An expectation value from energy bounds for a quadratic-plus-quartic potential on the line

(a) A particle on the line has H = −d²/dx² + V with V = x⁴/2 + x²/2 (ħ²/2m = 1). E₀ is its lowest energy. Enclose ⟨x²⟩₀, the average in the eigenstate of energy E₀.
(b) As in (a), with V = x⁴/2 + 4x².

Bounds are rounded outwards (lower ones down, upper ones up). Gaps and percentages come from the rounded numbers as printed.

(a) The ground state has no node, so work among even states. By symmetry all formulas are written for x > 0.

If H + λO ≥ e, then E₀ + λ⟨O⟩₀ ≥ e. With an upper bound on E₀, each sign of λ bounds ⟨O⟩₀ from one side. Here O = x². Take ψ = (1 + 9x²/20)φ with φ = e^(−15x²/16), so that ψ′/φ = −27x³/32 − 39x/40. Averaging over the normalized φ², ⟨xⁿ⁺²⟩/⟨xⁿ⟩ = 4(n + 1)/15, so ⟨x²⟩ = 4/15, ⟨x⁴⟩ = 16/75, ⟨x⁶⟩ = 64/225 and ⟨x⁸⟩ = 1792/3375. Then
  norm = ⟨81x⁴/400 + 9x²/10 + 1⟩ = 27/625 + 6/25 + 1 = 802/625
  kinetic = ⟨729x⁶/1024 + 1053x⁴/640 + 1521x²/1600⟩ = 81/400 + 351/1000 + 507/2000 = 807/1000
  potential = ⟨81x⁸/800 + 441x⁶/800 + 19x⁴/20 + x²/2⟩ = 168/3125 + 98/625 + 76/375 + 2/15 = 1708/3125
and E₀ ≤ (807/1000 + 1708/3125)/(802/625) = 33839/32080 < 1.0549. That decimal is used below.

For real W(x), integrating ‖ψ′ + Wψ‖² by parts gives H = A†A + U, with A = d/dx + W and U = V + W′ − W² (W(0) = 0 leaves no boundary term). As A†A ≥ 0, H ≥ inf U, and a number lies under U if the difference can be written with no negative term.

With λ = 2, V becomes x⁴/2 + 5x²/2. For W = x²/12 + 5x/3,
  W′ = x/6 + 5/3 and W² = x⁴/144 + 5x³/18 + 25x²/9
  U = 71x⁴/144 − 5x³/18 − 5x²/18 + x/6 + 5/3
  U − 5/3 = 71x⁴/144 − 5x³/18 − 5x²/18 + x/6 = x(x − 2/3)²(71x/144 + 3/8) + x³/216 + x²/324 ≥ 0
so H + 2O ≥ 5/3 > 1.666. Hence ⟨O⟩₀ ≥ (5/3 − 1.0549)/2 = 18353/60000 > 0.305.

With λ = −2/3, V becomes x⁴/2 − x²/6. For W = x²/4 + 2x/3,
  W′ = x/2 + 2/3 and W² = x⁴/16 + x³/3 + 4x²/9
  U = 7x⁴/16 − x³/3 − 11x²/18 + x/2 + 2/3
  U − 31/48 = 7x⁴/16 − x³/3 − 11x²/18 + x/2 + 1/48 = (x − 1)²(7x²/16 + 13x/24 + 1/48) + x²/72 ≥ 0
so H − (2/3)O ≥ 31/48 > 0.645. Hence ⟨O⟩₀ ≤ (31/48 − 1.0549)/(−2/3) = 767/1250 < 0.614.

So 0.305 ≤ ⟨x²⟩₀ ≤ 0.614, a gap of 58% of the observable's standard deviation (0.529). Numerically (uncertified) ⟨x²⟩₀ ≈ 0.3977. On the same scale the lower bound misses it by 18%, and the upper by 41%.

(b) Take ψ = (1 + x²/6)φ with φ = e^(−5x²/4), so that ψ′/φ = −5x³/12 − 13x/6. Averaging over the normalized φ², ⟨xⁿ⁺²⟩/⟨xⁿ⟩ = (n + 1)/5, so ⟨x²⟩ = 1/5, ⟨x⁴⟩ = 3/25, ⟨x⁶⟩ = 3/25 and ⟨x⁸⟩ = 21/125. Then
  norm = ⟨x⁴/36 + x²/3 + 1⟩ = 1/300 + 1/15 + 1 = 107/100
  kinetic = ⟨25x⁶/144 + 65x⁴/36 + 169x²/36⟩ = 1/48 + 13/60 + 169/180 = 847/720
  potential = ⟨x⁸/72 + 5x⁶/18 + 11x⁴/6 + 4x²⟩ = 7/3000 + 1/30 + 11/50 + 4/5 = 3167/3000
and E₀ ≤ (847/720 + 3167/3000)/(107/100) = 40177/19260 < 2.0861. That decimal is used below.

With λ = 2, V becomes x⁴/2 + 6x². For W = 5x/2,
  W′ = 5/2 and W² = 25x²/4
  U = x⁴/2 − x²/4 + 5/2
  U − 79/32 = x⁴/2 − x²/4 + 1/32 = (1/2)(x² − 1/4)² ≥ 0
so H + 2O ≥ 79/32 > 2.468. Hence ⟨O⟩₀ ≥ (79/32 − 2.0861)/2 = 7653/40000 > 0.191.

With λ = −1, V becomes x⁴/2 + 3x². For W = 3x²/32 + 29x/16,
  W′ = 3x/16 + 29/16 and W² = 9x⁴/1024 + 87x³/256 + 841x²/256
  U = 503x⁴/1024 − 87x³/256 − 73x²/256 + 3x/16 + 29/16
  U − 9/5 = (x − 3/4)²(503x²/1024 + 53x/135 + 1/45) + 1211x³/276480 + 1279x²/245760 ≥ 0
so H − O ≥ 9/5 = 1.8. Hence ⟨O⟩₀ ≤ (9/5 − 2.0861)/(−1) = 2861/10000 < 0.287.

So 0.191 ≤ ⟨x²⟩₀ ≤ 0.287, a gap of 30% of the observable's standard deviation (0.322). Numerically (uncertified) ⟨x²⟩₀ ≈ 0.2312. On the same scale the lower bound misses it by 12%, and the upper by 17%.